Density-matrix bounds for NaCCH as C1–C2–H bends, (8e, 8o)

The model geometry is linear, with these bond lengths in Å: Na–C1 2.22; C1–C2 1.23; C2–H 1.08. From there the angle C1–C2–H is set to θ = 90°, 105°, 120°, 135°, 150°, 165° and 180°, the two arms turning rigidly. At each point H is the Coulomb Hamiltonian of 8 electrons in the 8 natural orbitals of a ¹A′ CASSCF/cc-pVDZ solution, with 8 inner orbitals (7 a′, 1 a″) kept full. This finite model is defined by its integrals in double precision, and its lower bounds say nothing about the continuum.

Orbitals at 165° (Cs labels; main atomic weights):
1 (a′): σ(C1–C2); C1 2p 42%, C2 2s 34%
2 (a′): σ(C2–H); C2 2p 42%, H 1s 42%
3 (a″): π(C1–C2); C2 2p 53%, C1 2p 47%
4 (a′): in-plane π(C1–C2); C2 2p 52%, C1 2p 46%
5 (a′): in-plane π*(C1–C2); C1 2p 52%, C2 2p 44%
6 (a″): π*(C1–C2); C1 2p 52%, C2 2p 47%
7 (a′): σ*(C1–C2, C2–H); C2 2s 43%, H 1s 36%
8 (a′): σ*(C1–C2, C2–H); C2 2p 39%, C1 2s 20%, H 1s 18%

E(θ) is H's lowest singlet eigenvalue, in millihartree (mEh) from −238.093 hartree. The correlation energy will mean its depth below the restricted Hartree–Fock solution of H that is reached from Φ, the closed-shell determinant of these orbitals with most weight in that state. How do the lower bounds hold up along this path, and do MP2 or coupled cluster fall below them?

Energy bounds are rounded outwards (lower ones down, upper ones up), and MP2, CCSD and CCSD(T) energies towards E. The bounds' gaps, and the percentages that follow, come from the printed numbers.

⟨H⟩ is linear in the one- and two-electron density matrices (the moments), so its minimum under conditions that every state obeys is a lower bound, here certified in interval arithmetic. The minimizing moments are called the optimum. With annihilators a, occupations n = a†a and their total N, ⟨B†B⟩ ≥ 0 for any linear combination B of monomials aa (D), a†a† (Q) or a†a (G). For aaa (T1) or a†aa (T2), the three-electron terms cancel in ⟨B†B + BB†⟩ ≥ 0. The moments are spin-invariant, and obey the sum rules ⟨X(N − 8)⟩ = ⟨XS_z⟩ = 0 for X = 1 or a†a.

Full CI gives the trial state Ψ (¹A′), which is numerically exact, so the gaps below are the lower bounds' own slack.
θ | natural occupations | weight of Φ | correlation energy | E ≤
90° | 1.99 1.97 1.94 1.94 0.07 0.06 0.02 0.01 | 0.92 | 117 | −63.267
105° | 1.99 1.97 1.94 1.92 0.08 0.06 0.02 0.01 | 0.92 | 123 | −80.195
120° | 1.99 1.98 1.94 1.92 0.08 0.06 0.02 0.02 | 0.91 | 125 | −96.115
135° | 1.99 1.98 1.94 1.93 0.08 0.06 0.02 0.02 | 0.92 | 125 | −108.772
150° | 1.98 1.98 1.94 1.93 0.07 0.06 0.02 0.01 | 0.92 | 124 | −117.723
165° | 1.98 1.98 1.94 1.94 0.06 0.06 0.02 0.01 | 0.92 | 123 | −123.070
180° | 1.98 1.98 1.94 1.94 0.06 0.06 0.03 0.01 | 0.92 | 122 | −124.865

Lower bounds, with each gap as a share of the correlation energy:
θ | DQ | DQG | DQG+T1 | DQG+T1+T2
90° | −727 (567%) | −81.72 (16%) | −69.51 (5.3%) | −64.023 (0.65%)
105° | −724 (523%) | −97.58 (14%) | −86.12 (4.8%) | −81.008 (0.66%)
120° | −719 (498%) | −112.64 (13%) | −101.71 (4.5%) | −96.941 (0.66%)
135° | −717 (487%) | −124.46 (13%) | −114.06 (4.2%) | −109.584 (0.65%)
150° | −718 (484%) | −132.55 (12%) | −122.73 (4.0%) | −118.508 (0.63%)
165° | −721 (486%) | −137.22 (12%) | −127.84 (3.9%) | −123.828 (0.62%)
180° | −722 (489%) | −138.75 (11%) | −129.54 (3.8%) | −125.613 (0.61%)
mean seconds | 0.1 | 0.2 | 0.6 | 4.1

Next is the DQG optimum, uncertified. An eigenvalue is the least value of a condition's mean square over B with coefficients of norm 1 (– if above −10⁻⁵).
θ | DQG gap | largest difference from Ψ's occupations | T1 eigenvalue | T2 eigenvalue | gap closed by T1
90° | 18.453 | 0.013 | −0.011 | −0.015 | 66%
105° | 17.385 | 0.014 | −0.010 | −0.014 | 66%
120° | 16.525 | 0.015 | −0.0094 | −0.013 | 66%
135° | 15.688 | 0.014 | −0.0085 | −0.012 | 66%
150° | 14.827 | 0.012 | −0.0078 | −0.010 | 66%
165° | 14.15 | 0.0096 | −0.0074 | −0.0098 | 66%
180° | 13.885 | 0.0086 | −0.0070 | −0.0096 | 66%

At 90°, where the DQG gap is largest in mEh, Ψ has the leading weights |22220000⟩ 0.923, |22111100⟩ 0.017, |22202000⟩ 0.015 (digits are occupations of that point's natural orbitals, in order). The DQG optimum violates T2, for example on orbitals 3 [π(C1–C2)], 4 [in-plane π(C1–C2)], 5 [in-plane π*(C1–C2)] and 6 [π*(C1–C2)]. Take B₁ = a†₅↓a₆↑a₄↑ and B₂ = a†₄↓a₄↑a₃↑ (braces are anticommutators).
rounded mean of | Ψ | DQG
{B₁†, B₁} = n₄↑(1−n₅↓)n₆↑ + (1−n₄↑)n₅↓(1−n₆↑) = n₅↓ − n₄↑n₅↓ + n₄↑n₆↑ − n₅↓n₆↑ | 0.0342 | 0.0344
{B₂†, B₂} = n₃↑n₄↑(1−n₄↓) + (1−n₃↑)(1−n₄↑)n₄↓ | 0.0072 | 0.0033
{B₁†, B₂} = −[n₄↑ + (1−n₄↑)]a†₄↓a†₆↑a₅↓a₃↑ = −a†₄↓a†₆↑a₅↓a₃↑ | −0.0123 | −0.0134
In the last column the cross term's size exceeds the Cauchy–Schwarz limit √(0.0344×0.0033) = 0.0107. For B = B₁ + 2B₂, ⟨B†B + BB†⟩ = 0.0344 + 4×0.0033 − 4×0.0134 = −0.0060, against 0.0138 in Ψ. Alone, this 2×2 block gives E ≥ −81.66, closing 0.3% of the gap.

That optimum also violates T1, for example on orbitals 2 [σ(C1–C2, C2–H)], 4 [in-plane π(C1–C2)], 5 [in-plane π*(C1–C2)] and 7 [σ*(C2–H)]. Take B₁ = a₇↑a₅↑a₂↓ and B₂ = a₅↓a₅↑a₄↑.
rounded mean of | Ψ | DQG
{B₁†, B₁} = n₂↓n₅↑n₇↑ + (1−n₂↓)(1−n₅↑)(1−n₇↑) = 1 − n₂↓ − n₅↑ − n₇↑ + n₂↓n₅↑ + n₂↓n₇↑ + n₅↑n₇↑ | 0.0061 | 0.0052
{B₂†, B₂} = n₄↑n₅↑n₅↓ + (1−n₄↑)(1−n₅↑)(1−n₅↓) | 0.0043 | 0.0014
{B₁†, B₂} = [n₅↑ + (1−n₅↑)]a†₂↓a†₇↑a₅↓a₄↑ = a†₂↓a†₇↑a₅↓a₄↑ | −0.0019 | −0.0048
In the last column the cross term's size exceeds the Cauchy–Schwarz limit √(0.0052×0.0014) = 0.0027. For B = B₁ + B₂, ⟨B†B + BB†⟩ = 0.0052 + 0.0014 − 2×0.0048 = −0.0030, against 0.0066 in Ψ. Alone, this 2×2 block gives E ≥ −81.67, closing 0.3% of the gap.

At 165°, Ψ has the leading weights |22220000⟩ 0.923, |22111100⟩ 0.018, |22202000⟩ 0.016. The DQG optimum violates T2, for example on orbitals 2 [σ(C2–H)], 4 [in-plane π(C1–C2)], 5 [in-plane π*(C1–C2)] and 8 [σ*(C1–C2, C2–H)]. Take B₁ = a†₂↓a₈↑a₄↑ and B₂ = a†₂↓a₅↑a₂↑.
rounded mean of | Ψ | DQG
{B₁†, B₁} = (1−n₂↓)n₄↑n₈↑ + n₂↓(1−n₄↑)(1−n₈↑) = n₂↓ − n₂↓n₄↑ − n₂↓n₈↑ + n₄↑n₈↑ | 0.0309 | 0.0338
{B₂†, B₂} = n₂↑(1−n₂↓)n₅↑ + (1−n₂↑)n₂↓(1−n₅↑) | 0.0027 | 0.0009
{B₁†, B₂} = [(1−n₂↓) + n₂↓]a†₄↑a†₈↑a₅↑a₂↑ = a†₄↑a†₈↑a₅↑a₂↑ | −0.0067 | −0.0090
In the last column the cross term's size exceeds the Cauchy–Schwarz limit √(0.0338×0.0009) = 0.0055. For B = B₁ + 3B₂, ⟨B†B + BB†⟩ = 0.0338 + 9×0.0009 − 6×0.0090 = −0.0121, against 0.0150 in Ψ. Alone, this 2×2 block gives E ≥ −137.16, closing 0.4% of the gap.

That optimum also violates T1, for example on orbitals 2 [σ(C2–H)], 5 [in-plane π*(C1–C2)] and 7, 8 [σ*(C1–C2, C2–H)]. Take B₁ = a₈↑a₅↑a₂↑ and B₂ = a₇↑a₅↑a₂↑.
rounded mean of | Ψ | DQG
{B₁†, B₁} = n₂↑n₅↑n₈↑ + (1−n₂↑)(1−n₅↑)(1−n₈↑) = 1 − n₂↑ − n₅↑ − n₈↑ + n₂↑n₅↑ + n₂↑n₈↑ + n₅↑n₈↑ | 0.0064 | 0.0031
{B₂†, B₂} = n₂↑n₅↑n₇↑ + (1−n₂↑)(1−n₅↑)(1−n₇↑) | 0.0042 | 0.0022
{B₁†, B₂} = [n₂↑n₅↑ − (1−n₂↑)(1−n₅↑)]a†₈↑a₇↑ = −(1 − n₂↑ − n₅↑)a†₈↑a₇↑ | −0.0038 | −0.0038
In the last column the cross term's size exceeds the Cauchy–Schwarz limit √(0.0031×0.0022) = 0.0026. For B = B₁ + B₂, ⟨B†B + BB†⟩ = 0.0031 + 0.0022 − 2×0.0038 = −0.0023, against 0.0030 in Ψ. Alone, this 2×2 block gives E ≥ −137.18, closing 0.3% of the gap.

At 180°, Ψ has the leading weights |22220000⟩ 0.924, |22111100⟩ 0.018, |22022000⟩ 0.014. The DQG optimum violates T1, for example on orbitals 2 [σ(C2–H)] and 7, 8 [σ*(C1–C2, C2–H)]. Take B₁ = a₈↓a₈↑a₂↑ and B₂ = a₇↓a₇↑a₂↑.
rounded mean of | Ψ | DQG
{B₁†, B₁} = n₂↑n₈↑n₈↓ + (1−n₂↑)(1−n₈↑)(1−n₈↓) = 1 − n₂↑ − n₈↑ − n₈↓ + n₂↑n₈↑ + n₂↑n₈↓ + n₈↑n₈↓ | 0.0066 | 0.0055
{B₂†, B₂} = n₂↑n₇↑n₇↓ + (1−n₂↑)(1−n₇↑)(1−n₇↓) | 0.0036 | 0.0002
{B₁†, B₂} = [n₂↑ + (1−n₂↑)]a†₈↑a†₈↓a₇↓a₇↑ = a†₈↑a†₈↓a₇↓a₇↑ | 0.0026 | 0.0037
In the last column the cross term's size exceeds the Cauchy–Schwarz limit √(0.0055×0.0002) = 0.0010. For B = B₁ − 2B₂, ⟨B†B + BB†⟩ = 0.0055 + 4×0.0002 − 4×0.0037 = −0.0085, against 0.0106 in Ψ. Alone, this 2×2 block, the better of two tried, gives E ≥ −138.61, closing 1.0% of the gap.

MP2, CCSD (iterated from the CISD amplitudes) and CCSD(T) are floating-point values for the same H, on the restricted Hartree–Fock solution that Φ relaxes to.
θ | HOMO–LUMO gap (hartree) | MP2 | CCSD | CCSD(T)
90° | 0.64 | −49.1 | −61.1 | −62.30
105° | 0.62 | −65.9 | −78.0 | −79.07
120° | 0.62 | −82.5 | −94.1 | −94.90
135° | 0.64 | −95.9 | −107.03 | −107.55
150° | 0.67 | −105.3 | −116.18 | −116.55
165° | 0.71 | −110.9 | −121.64 | −121.94
180° | 0.73 | −112.7 | −123.47 | −123.76
All the values shown lie above the upper bounds, and so above E.

One point's lower bound and another's upper bound enclose E(90°) − E(180°), which the trial energies put at 61.598.
conditions | at least | at most | width over that
DQG | −81.72 − (−124.865) = 43.145 | −63.267 − (−138.75) = 75.483 | 52%
DQG+T1 | −69.51 − (−124.865) = 55.355 | −63.267 − (−129.54) = 66.273 | 18%
DQG+T1+T2 | −64.023 − (−124.865) = 60.842 | −63.267 − (−125.613) = 62.346 | 2.4%
DQG+T1+T2 proves that 180° is the lowest of these points in this orbital space, whereas DQG+T1 cannot rule out 165°.